Lattice gas on a chain with the infinite-range repulsion 36/r², altered at short range

Each site of an infinite chain holds at most one classical particle, and every pair at distance r costs V(r) = 36/r², except that V(1) = 6. Bound the least energy per site, E₀, over all configurations of density θ = 1/4, 4/11, 4/9 or 5/9.

Bounds, including those on the terms of a sum, are rounded outwards (lower ones down, upper ones up). Gaps come from the printed bounds.

Number the particles along the chain. The distance from one to its k-th successor is an integer with mean k/θ. If a potential U is convex, Jensen's inequality says that it costs least when that distance takes only the two nearest integers. Summing over k gives Hubbard's lower bound.

Here V = 6, 9, 4, 9/4, 36/25, 1, … is not convex, as its second difference is −8 at r = 2. The greatest convex U below V differs from it in U(2) = 19/4 and U(3) = 7/2.

Another bound treats distances below R exactly, by a linear program over the frequencies of R-site windows. The positive tail can be dropped, or kept as a convex potential by extending it linearly inwards. For R = 2 the extension is 14 at r = 1, which leaves −8 for the windows. Hubbard's bound on the convex part is then added to theirs.

At θ = 1/4, k = 1 costs at least U(4) = 2.25 per particle. Each further step in k adds 4 to the distances, and all those terms add at least 1.45110. The sum, times θ, gives E₀ ≥ 0.92527. Particles at ⌊k/θ⌋ repeat 1000 and have just these distances, at all of which U = V, so they are a ground state, and the same series, rounded up, gives E₀ ≤ 0.92528.

At θ = 4/11, k = 1 to 4 cost at least (U(2) + 3U(3))/4 = 3.8125, (U(5) + U(6))/2 = 1.22, (3U(8) + U(9))/4 ≥ 0.5329 and U(11) ≥ 0.2975 per particle. Each further 4 in k adds 11 to the distances, and all those terms add at least 1.0548. The sum, times θ, gives E₀ ≥ 2.5155. The most even pattern, 10100100100 repeated, has E ≤ 3.0384. Domains that repeat 11000110001000 on 28/33 and 11000 on 5/33 of the chain do better, with E ≤ 2.5701. So Hubbard's bound leaves a gap of 2.1% of that energy. The table gives the lower bounds from windows, with their gaps.

R | tail dropped | tail kept
2 | 0 (100%) | 0.1292 (95%)
6 | 1.6863 (34%) | 2.5367 (1.3%)
8 | 1.9136 (26%) | 2.5607 (0.37%)
10 | 2.0276 (21%) | 2.5607 (0.37%)

So 2.5607 ≤ E₀ ≤ 2.5701.

At θ = 4/9, k = 1 to 4 cost at least (3U(2) + U(3))/4 = 4.4375, (U(4) + U(5))/2 = 1.845, (U(6) + 3U(7))/4 ≥ 0.8010 and U(9) ≥ 0.4444 per particle. Each further 4 in k adds 9 to the distances, and all those terms add at least 1.5766. The sum, times θ, gives E₀ ≥ 4.0464. The most even pattern, 101010100 repeated, has E ≤ 5.5187. Repeating 110011000 does better, with E ≤ 4.1488. So Hubbard's bound leaves a gap of 2.5%.

R | tail dropped | tail kept
2 | 0 (100%) | 1.9631 (53%)
6 | 2.9411 (29%) | 4.1214 (0.66%)
8 | 3.1188 (25%) | 4.1421 (0.16%)
10 | 3.4242 (17%) | 4.1421 (0.16%)

So 4.1421 ≤ E₀ ≤ 4.1488.

At θ = 5/9, k = 1 to 5 cost at least (U(1) + 4U(2))/5 = 5, (2U(3) + 3U(4))/5 = 2.75, (3U(5) + 2U(6))/5 = 1.264, (4U(7) + U(8))/5 ≥ 0.700255 and U(9) ≥ 0.444444 per particle. Each further 5 in k adds 9 to the distances, and all those terms add at least 2.018483. The sum, times θ, gives E₀ ≥ 6.7651. The most even pattern, 110101010 repeated, has E ≤ 8.7652. Repeating 111001100 does better, with E ≤ 7.3952. So Hubbard's bound leaves a gap of 8.5%.

R | tail dropped | tail kept
2 | 0.6666 (91%) | 5.2095 (30%)
6 | 5.4622 (26%) | 7.3678 (0.37%)
8 | 5.8327 (21%) | 7.3885 (0.091%)
10 | 6.2500 (15%) | 7.3885 (0.091%)

So 7.3885 ≤ E₀ ≤ 7.3952.

The linear programs took 0.5 s.